Weighted clusters for a compass-type model on the bilayer square lattice, K = (−1, −1)

Spins 1/2 with Pauli matrices σ = (X, Y, Z) sit on the infinite bilayer square lattice. Its 2D cell has four sites (A1 to A4), and A2(0,−1) is A2 shifted by (0,−1) cells. Each cell's ten bonds form two symmetry classes:
class 1, K₁ = −1: x-bonds A1–A2, A1–A2(0,−1), A3–A4(1,0), A3–A4(1,1); y-bonds A1–A2(−1,0), A1–A2(−1,−1), A3–A4, A3–A4(0,1) (in a layer, making separate nets)
class 2, K₂ = −1: z-bonds A1–A4, A2–A3 (rungs, making dimers)
H = Σ K σᵞᵢσᵞⱼ counts each bond once. Here γ is the bond's own axis. Bound the ground-state energy per site, e.

Bounds are rounded outwards (lower ones down, upper ones up), and a tiny safety margin can shift even round values. Unless stated otherwise, gaps and percentages come from the printed numbers.

Let k₁, k₂ be the means of ⟨σᵞσᵞ⟩ over each class. Then e = −2k₁ − 0.5 k₂. A symmetry that permutes the bonds' axes permutes X, Y and Z with them, by a rotation that includes time reversal if the permutation is odd. A site's half of its bonds splits by axis into anticommuting sums, with norms (1, 1, 0.5) at A1. Their squares add, so e ≥ −√(1² + 1² + 0.5²) ≥ −1.5000.

Any state bounds e from above. These repeat a unit along the given cell vectors, perhaps with commuting or disjoint gates on top, so that interval arithmetic can evaluate them on the infinite lattice.
optimized unit | repeated by | e ≤
four unentangled spins | (1,0) (0,1) | −1 + 10⁻⁶
four spins with 10 commuting gates exp(−iθSᶻSᶻ), one a bond, in local axes | (1,0) (0,1) | −1.1763
one 16-site cluster | (2,0) (1,−2) | −1.1605
one 16-site cluster joined by four 4-site gates | (2,1) (0,2) | −1.1947

For Anderson's cluster bound, spread one cell's total couplings, −8 for k₁ and −2 for k₂, over the matching terms in a cluster, to make an operator W. Averaged over its symmetry copies, ⟨W⟩ = 4e in the ground state, so e ≥ λ/4 for its lowest eigenvalue λ. The weights can be tuned, and other terms added with weights that cancel over equivalent places, since neither changes that average. These are six of 44 clusters tried with tuned weights, each the best trade-off of bound and simplicity in its size range, except IV, picked as a weaker contrast:
I, a class-1 square with one of its twelve neighbours: A1, A2, A1(1,0), A2(0,−1), A3(0,−1)
II, A1 with its five neighbours and one further site: A1, A2(−1,−1), A2(−1,0), A2(0,−1), A2, A4, A1(−1,0)
III, A1 with its five neighbours and three further sites: A1, A2(−1,−1), A2(−1,0), A2(0,−1), A2, A4, A1(−1,0), A1(0,−1), A1(1,0)
IV, a class-2 bond with its eight neighbours: A1, A4, A2, A3, A2(−1,0), A2(0,−1), A3(−1,0), A3(0,−1), A2(−1,−1), A3(−1,−1)
V, a class-1 square with seven of its twelve neighbours: A1, A2, A1(1,0), A2(0,−1), A3(0,−1), A4, A4(1,0), A1(0,−1), A1(1,−1), A2(1,−1), A2(−1,−1)
VI, a class-1 square with eight of its twelve neighbours: A1, A2, A1(1,0), A2(0,−1), A3(0,−1), A3, A4, A4(1,0), A1(0,−1), A1(1,−1), A2(1,−1), A2(−1,−1)

The table has certified lower bounds on e, with the number of free weights in brackets. The gap is from a row's best bound to the best trial state's energy, relative to that energy's magnitude, 1.1947.
cluster | sites | bonds by class | equal weights | tuned weights | added pair terms | added four-site terms | gap | seconds
I | 5 | 4+1 | −1.5732 | −1.5001 (1) | −1.5001 (4) | −1.5001 (6) | 26% | 0.1
II | 7 | 6+1 | −1.5977 | −1.4425 (2) | −1.3893 (20) | −1.3893 (114) | 16% | 0.7
III | 9 | 10+1 | −1.5733 | −1.3933 (4) | −1.3091 (31) | not run | 9.6% | 2
IV | 10 | 8+5 | −1.5384 | −1.4786 (1) | −1.3230 (4) | not run | 11% | 0.5
V | 11 | 12+3 | −1.4326 | −1.3476 (6) | −1.3058 (55) | not run | 9.3% | 18
VI | 12 | 14+4 | −1.4300 | −1.3407 (8) | −1.2986 (71) | not run | 8.7% | 38
On VI, tuned weights close 38% of the gap from −1.4300 and added pair terms 18%. The 9 sites of III beat the 10 of IV by 0.0139.

Number the sites of VI from 1 to 12. Each row's terms share its weight evenly.
for | terms | equal weight | mean in a ground state of that W | tuned weight
k₁ | 1–2, 2–3 | −8/7 | 0.592 | −1.51
k₁ | 1–4, 3–4 | −8/7 | 0.563 | −3.04
k₁ | 1–12, 3–11 | −8/7 | 0.588 | −1.94
k₁ | 4–9, 4–10 | −8/7 | 0.461 | −1.49
k₁ | 5–7, 5–8 | −8/7 | 0.653 | −0.01
k₁ | 6–7, 6–8 | −8/7 | 0.639 | −0.01
k₁ | 9–12, 10–11 | −8/7 | 0.865 | 0
k₂ | 1–7, 3–8 | −1 | 0.381 | −1.01
k₂ | 2–6 | −0.5 | 0.394 | −0.2
k₂ | 4–5 | −0.5 | 0.316 | −0.79
Equal weights let k₁ be 0.461 on 4–9 but 0.865 on the equivalent 9–12. Tuning gives these two terms the weights −0.75 and 0, and both means become 0.594 in a mixture of the tuned W's lowest states. With these rounded weights, interval Cholesky factorization proves W ≥ −5.3627, so e ≥ −1.3407.

That optimum still tells apart operators that the lattice makes equivalent. Added terms equalize the sets (a), (b) and (c) in turn, each the best of up to four tried, using eight of the 63 further free weights.
set | added terms | mean just before its turn | weight
(a) | Z₁Z₉, Z₃Z₁₀ | −0.113 | 0.073
(a) | Z₂Z₄ | −0.113 | −0.048
(a) | Z₅Z₆ | −0.364 | −0.025
(b) | X₁X₉, Y₃Y₁₀ | 0.622 | 1.617
(b) | X₃X₁₀, Y₁Y₉ | 0.437 | −0.354
(b) | X₂X₄, Y₂Y₄ | 0.492 | −1.247
(b) | X₅X₆, Y₅Y₆ | 0.492 | −0.016
(c) | Z₁Z₃ | 0.007 | 0
(c) | Z₄Z₁₁, Z₄Z₁₂ | 0.003 | 0
(c) | Z₇Z₈ | 0.121 | 0
(c) | Z₉Z₁₀ | 0.007 | 0
The ten earlier weights are now −0.225, −3.953, −0.211, −3.733, −0.001, 0.001, 0.122, −0.203, −0.208, −1.589. With this rounding, W ≥ −5.1984, so e ≥ −1.2996, a gain of 0.0411. With unrounded weights, the three steps bring 1%, 97% and 2% of the gain. The final weights of (c) round to zero. The table's −1.2986 comes from a separate certificate, with all 71 free weights tuned to seven decimals.

The best lower bound is the table's entry for VI with added pair terms, whose certificate isn't printed. So −1.2986 ≤ e ≤ −1.1947, which is 0.1947 to 0.2986 below the unentangled state's −1. Diagonalizing 16 sites with periods (2,0) (0,2) gives an uncertified −1.2834.
uncertified mean | optimum of cluster VI | best trial state | difference × coefficient in e
k₁ | 0.5752 | 0.5339 | 0.0826
k₂ | 0.2965 | 0.2539 | 0.0213
The last column adds up to 0.1039, which is cluster VI's gap.

Retuning cluster V, without added terms, at other values of K₂ gives these bounds, beside its uncertified means:
K₂ | e ≥ | k₁ | k₂
−1.75 | −1.5096 | 0.52 | 0.53
−1.5 | −1.4475 | 0.55 | 0.47
−1.25 | −1.3933 | 0.57 | 0.40
−0.75 | −1.3112 | 0.61 | 0.25
−0.5 | −1.2845 | 0.62 | 0.17
0 | −1.2621 | 0.63 | −0.0001
Used as a trial state at another K₂, the original ground state has energy e + (0.5 k₂)(K₂ + 1), which can't be below that row's bound. Since e ≤ −1.1947, K₂ = 0 gives k₂ ≥ (−1.2621 + 1.1947)/0.5 ≥ −0.135 and K₂ = −1.75 gives k₂ ≤ (−1.5096 + 1.1947)/(−0.375) ≤ 0.840.